Free energy of a sixteen-vertex model on the square lattice

Each edge of the infinite square lattice is empty (0) or carries a bond (1). A vertex has Boltzmann weight 3 with one bond or two bonds in line; 1 with three bonds or four bonds; and is otherwise forbidden. Bound κ = lim Z^(1/N), where Z sums these weights on a rectangle of N vertices, with the outgoing edges free. The free energy per vertex is −kT ln κ.

Bounds are rounded outwards (lower ones down, upper ones up). Gaps and percentages come from the printed numbers.

Let λₙ and μₙ be the growth factors of Z per row on an open strip and on a cylinder, with rows of n vertices. Building Z column by column instead uses a matrix S that is symmetric, because the weights are mirror symmetric. Rayleigh's principle for S, with half of a strip as trial vector, gives κ^(n−m) ≥ λₙ/λₘ for even m < n, and tr Sⁿ gives κⁿ ≤ μₙ for even n (Calkin–Wilf).

Each growth factor is the top eigenvalue of a transfer matrix T, in which a row stands for the n edges that lead to the next. Rows equivalent under spatial symmetry form one class. Entry (i, j) sums the weights of all rows of class j that can follow one of class i. Rows that are forbidden, or that nothing can follow, are left out.

With no vertices a row is one free edge, so λ₀ = 2.
Strip of 1, on 0, 1: T = [9 4; 4 6], so λ₁ = (15 + √73)/2 ≈ 11.772.
Strip of 2, on 00, 01, 11: T = [45 30 10; 15 34 14; 10 28 20] has the characteristic factor x³ − 99x² + 2168x − 8960, so λ₂ ≈ 69.765.
Cylinder of 2, joined both ways round, on 00, 01, 11: T = [27 6 10; 3 19 10; 10 20 12] has the characteristic factor x³ − 58x² + 747x + 160, so μ₂ ≈ 38.478.
Strip of 3, on 000, 001, 010, 011, 101, 111: T = [216 162 63 66 21 28; 81 147 33 76 36 38; 63 66 99 108 28 34; 33 76 54 112 38 48; 21 72 28 76 60 52; 28 76 34 96 52 68] maps (43, 28, 26, 22, 18, 21) to (17880, 11575, 10725, 9107, 7491, 8692), so 10725/26 ≤ λ₃ ≤ 7491/18. Numerically, λ₃ ≈ 414.35.
Cylinder of 3, on 000, 001, 011, 111: T = [108 135 9 28; 45 69 58 28; 3 58 86 32; 28 84 96 40] maps (59, 37, 28, 42) to (12795, 8008, 6075, 9128), so 8008/37 ≤ μ₃ ≤ 9128/42. Numerically, μ₃ ≈ 216.80.
Strip of 4, on 0000, 0001, 0010, 0011, 0101, 0110, 0111, 1001, 1011, 1111: T = [1053 756 648 378 198 117 174 153 78 82; 378 747 288 309 201 87 202 234 132 110; 324 288 630 375 240 189 258 39 160 94; 189 309 375 496 198 114 256 60 224 132; 99 201 240 198 334 144 292 72 242 128; 117 174 378 228 288 306 372 82 188 116; 87 202 258 256 292 186 380 110 260 164; 153 468 78 120 144 82 220 360 216 148; 39 132 160 224 242 94 260 108 340 180; 82 220 188 264 256 116 328 148 360 232] maps (23, 15, 14, 12, 9, 11, 10, 10, 8, 10) to (56950, 36921, 34521, 29492, 22474, 26491, 25009, 24277, 19217, 24526), so 19217/8 ≤ λ₄ ≤ 25009/10. Numerically, λ₄ ≈ 2463.2.
Cylinder of 4, on 0000, 0001, 0011, 0101, 0111, 1111: T = [567 648 396 126 12 82; 162 531 276 84 169 82; 99 276 322 66 272 92; 63 168 132 199 308 88; 3 169 272 154 374 108; 82 328 368 176 432 136] maps (41, 25, 20, 16, 17, 26) to (51719, 31786, 25471, 20131, 21418, 32618), so 32618/26 ≤ μ₄ ≤ 25471/20. Numerically, μ₄ ≈ 1265.9.

Each eigenvalue lies between a Rayleigh quotient and the largest ratio (Tv)ᵢ/vᵢ of a positive vector (Collatz–Wielandt), and what follows uses those enclosures unrounded, or the exact values. The table skips some odd n, takes the best m, and gives the least gap so far in ln κ over the estimated entropy, Δ ≈ 0.842 per vertex.
n | m | κ ≥ | κ ≤ | gap/Δ | time
1 | 0 | 5.8860 | – | – | <0.01 s
2 | 0 | 5.9061 | 6.2032 | 5.8% | <0.01 s
3 | 2 | 5.9391 | – | 5.2% | <0.01 s
4 | 2 | 5.9420 | 5.9650 | 0.46% | <0.01 s
5 | 4 | 5.9473 | – | 0.35% | <0.01 s
6 | 4 | 5.9478 | 5.9508 | 0.060% | <0.01 s
8 | 6 | 5.94896 | 5.94940 | 0.0088% | <0.01 s
10 | 8 | 5.949172 | 5.949245 | 0.0015% | 0.01 s
12 | 10 | 5.949212 | 5.949226 | 0.00028% | 0.05 s
14 | 12 | 5.9492203 | 5.9492226 | 4.6×10⁻⁵% | 0.2 s
16 | 14 | 5.94922178 | 5.94922219 | 8.2×10⁻⁶% | 0.9 s

In ln κ, the row n = 4 lies 0.14% of Δ below the best lower bound and 0.31% above the best upper one, whereas the naive λ₄^(1/4) = 7.045 lies 20% above the upper.

Altogether 1.783260417 ≤ ln κ ≤ 1.783260487. Averaging each vertex weight independently, like Pauling, gives κ ≈ 4 × 23/16 = 5.7500, whose logarithm lies 4.0% of Δ below the lower bound.